Two proposed lower bounds for Tb¹⁵⁺

In atomic units and in the continuum, 50 electrons around a fixed charge 65 have H = Σ (pᵢ²/2 − 65/rᵢ) + Σ 1/rᵢⱼ, with 1225 pairs. E is the lowest energy.
Test these claims.
(a) The shells hold 2, 8, 18, 22. Each electron is screened by those in lower shells and by half of the others in its own, so E ≥ −2·64.5²/2 − 8·59.5²/8 − 18·46.5²/18 − 22·26.5²/32.
(b) The shells up to n hold about 2n³/3 electrons and each full one binds by 65², so E ≥ −65²·75^(1/3).

Final and intermediate bounds are rounded outwards (lower ones down, upper ones up) unless marked otherwise. Gaps come from the printed bounds.

1. A trial state. For this bound, take the filling 1s² 2p⁶ 2s² 3d¹⁰ 3s² 3p⁶ 4f¹⁴ 4s² 4p⁶, which needn't be the atom's own. Average over determinants and drop exchange. By Newton's theorem each pair repels by at most ⟨1/r⟩ of its later member, so each subshell sees a point charge Z* and can be hydrogenic. Within a nodeless one there is a further factor 1 − C(4n, 2n)/16ⁿ, at most 5/8 for 1s, 0.73 for 2p, 0.78 for 3d and 0.81 for 4f. Some combination of hydrogenic 2p, 3p and 4p is orthogonal to the 2p and 3p already chosen, and serves as 4p with energy at most −Z*²/32; likewise for 2s, 3s, 3p and 4s.
1s²: Z* = 65 − 5/16 = 64.6875, energy −2·64.6875²/2 ≤ −4184
2p⁶: Z* = 65 − 2 − 2.5·0.73 = 61.175, energy −6·61.175²/8 ≤ −2806
2s²: Z* = 65 − 8 − 0.5 = 56.5, energy −2·56.5²/8 ≤ −798
3d¹⁰: Z* = 65 − 10 − 4.5·0.78 = 51.49, energy −10·51.49²/18 ≤ −1472
3s²: Z* = 65 − 20 − 0.5 = 44.5, energy −2·44.5²/18 ≤ −220
3p⁶: Z* = 65 − 22 − 2.5 = 40.5, energy −6·40.5²/18 ≤ −546
4f¹⁴: Z* = 65 − 28 − 6.5·0.81 = 31.735, energy −14·31.735²/32 ≤ −440
4s²: Z* = 65 − 42 − 0.5 = 22.5, energy −2·22.5²/32 ≤ −31
4p⁶: Z* = 65 − 44 − 2.5 = 18.5, energy −6·18.5²/32 ≤ −64
The sum gives E ≤ −10561.

2. A bound that holds. Without repulsion the levels −4225/(2n²) fill as 2, 8, 18, 22, so E ≥ −(4225/2)·(2 + 8/4 + 18/9 + 22/16) = −249275/16 ≥ −15580.

3. The claims.
(a) comes to −10346 (rounded down), and is false: the trial state lies at least 215 below it. Newton's theorem makes that the most screening, not the least, so the number is an upper bound.
(b) comes to −17818 (rounded down), and is sound. The shells up to n hold n(n + 1)(2n + 1)/3, which is more, so the estimate errs on the safe side: exact filling gives −(4225/2)·(2 + 8/4 + 18/9 + 22/16) ≥ −15580.

Result: −15580 ≤ E ≤ −10561. Relative to the trial state's total binding, 10561, the gaps are 47.5% (no repulsion) and 68.7% (claim (b)).